Moment bounds for a ligand-bridged chain of three spin-1 ions

The cluster has eight orbitals and 10 electrons, with model parameters in eV:
- ions A, B and C: orbitals d₁ and d₂ at ε = −1; U = 3, J = 0.5
- ligands L and M: orbital p at ε = −3; U = 3
Each atom has Σ εᵢnᵢ + U Σ nᵢ↑nᵢ↓, plus Kanamori's (U − 5J/2)nᵢnⱼ − 2J Sᵢ·Sⱼ + J(c†ᵢ↑c†ᵢ↓cⱼ↓cⱼ↑ + h.c.) for each pair of its orbitals. The hopping −t Σσ (c†ᵢσ cⱼσ + h.c.) has t = 1.2 for A(d₁)–L(p), B(d₁)–L(p), B(d₁)–M(p) and C(d₁)–M(p).

E(S) is this finite model's lowest energy with total spin S, measured from −7.5 eV, the rounded minimum without hopping. Do high-degree operators on single atoms or bilinears between atoms give the better lower bound?

Bounds are rounded outwards (lower ones down, upper ones up). Gaps and percentages come from the printed numbers, and those marked ≤ are rounded up.

Writing n(s) for n electrons with spin s, the interacting atoms have these lowest energies at and near their fillings:
- A, B and C: 1(1/2) at −1; 2(0) at 0.5; 2(1) at −0.5; 3(1/2) at 3.5
- L and M: 0(0) at 0; 1(1/2) at −3; 2(0) at −3

Without hopping, a lowest state has 2(1) on A, 2(0) on L, 2(1) on B, 2(0) on M and 2(1) on C, at −0.5 − 3 − 0.5 − 3 − 0.5. With it, numerical eigenvectors give E(0) ≤ −1.3843, E(1) ≤ −1.4212, E(2) ≤ −1.3577 and E(3) ≤ −1.2168. For certified lower bounds we minimize ⟨H⟩ over symmetric moments that make ⟨X†Y⟩ positive semidefinite for X and Y in one list for the whole cluster, in a state annihilated by Σnᵢ − 10, by the total Sᶻ − S and S⁺, and by operators that lead to an impossible sector. The list always has 1, c, c† and the bilinears within each atom.

One route adds the bilinears between atoms, which gives the D, Q and G conditions. The other makes each interacting atom's density matrix positive, and adds the spin-½ parts of its cubic operators c†cc and quintic ones c†c†ccc, with adjoints, in which just one orbital, a hopping one, appears an odd number of times. For example, with A's orbitals numbered in order, the commutator of c₁↑ with that atom's energy is −c₁↑ + 3n₁↓c₁↑ + 1.5n₂↑c₁↑ + 2n₂↓c₁↑ − 0.5S⁻₂c₁↓ + 0.5c†₁↓c₂↓c₂↑. Spin dressing adds Sᶻc↑ + S⁻c↓, with an ion's spin and another atom's hopping electron.

constraints | moments for each S | seconds | E(0) ≥ | E(1) ≥ | E(2) ≥ | gap/|E(1)|
atomic density matrices | 70, 130, 130 | 0.3 | −2.239 | −2.227 | −1.936 | 57%
those + cubic | 137, 264, 264 | 1 | −1.541 | −1.527 | −1.471 | 7.4%
those + cubic + quintic | 247, 484, 484 | 1.8 | −1.525 | −1.5138 | −1.460 | 6.5%
DQG | 188, 438, 438 | 1.5 | −1.4302 | −1.4393 | −1.3578 | 1.3%
DQG + atomic density matrices | 194, 448, 448 | 2.8 | −1.4301 | −1.4391 | −1.3578 | 1.3%
both routes | 343, 746, 746 | 4.4 | −1.4289 | −1.4364 | −1.3578 | 1.1%
both + spin dressing | 484, 1046, 1046 | 8.4 | −1.4008 | −1.4288 | −1.3578 | 0.53%

For the triplet, which hopping takes down to −1.42 eV, the atomic route leaves 5.1 times the gap that DQG does. The trial states put the singlet 36.9 meV above the triplet, and the table proves at least 20.4 meV. These are some uncertified optimal moments for S = 1, each rounded on its own, where a hop is Σσ (c†c + h.c.).

mean of | first row | with cubic | DQG | last row | trial state, symmetrized
electrons in A(d₁) | 1.000 | 1.065 | 1.095 | 1.094 | 1.092
electrons in A(d₂) | 1.134 | 1.000 | 1.000 | 1.000 | 1.000
electrons in L(p) | 1.771 | 1.821 | 1.844 | 1.845 | 1.847
electrons in B(d₁) | 1.000 | 1.028 | 1.121 | 1.121 | 1.121
electrons in B(d₂) | 1.191 | 1.202 | 1.000 | 1.000 | 1.000
spin squared on A | 1.826 | 1.889 | 1.857 | 1.859 | 1.864
spin squared on B | 1.752 | 1.573 | 1.773 | 1.778 | 1.786
hop A(d₁)–L(p) | 0.870 | 0.653 | 0.614 | 0.610 | 0.604
hop L(p)–B(d₁) | 0.827 | 0.651 | 0.573 | 0.568 | 0.562
spin product of A and B | −0.623 | −0.616 | −1.255 | −1.279 | −1.294

Scaling every hopping changes the comparison as follows.

S | factor | E(S) ≤ | with cubic | gap | DQG | gap
0 | 0.25 | −0.08969 | −0.09069 | 1.1% | −0.09000 | 0.35%
0 | 0.5 | −0.3554 | −0.3693 | 3.9% | −0.3600 | 1.3%
0 | 2 | −5.2745 | −5.774 | 9.5% | −5.467 | 3.6%
0 | 4 | −16.9130 | −17.306 | 2.3% | −17.039 | 0.74%
1 | 0.25 | −0.08991 | −0.09062 | 0.79% | −0.09004 | 0.14%
1 | 0.5 | −0.3587 | −0.3685 | 2.7% | −0.3606 | 0.53%
1 | 2 | −5.2192 | −5.740 | 10% | −5.370 | 2.9%
1 | 4 | −16.8977 | −17.201 | 1.8% | −16.9496 | 0.31%
2 | 0.25 | −0.089461 | −0.09036 | 1.0% | −0.089462 | ≤0.01%
2 | 0.5 | −0.35216 | −0.3639 | 3.3% | −0.35217 | ≤0.01%
2 | 2 | −5.11918 | −5.336 | 4.2% | −5.11939 | ≤0.01%
2 | 4 | −14.95245 | −15.091 | 0.93% | −14.95253 | ≤0.01%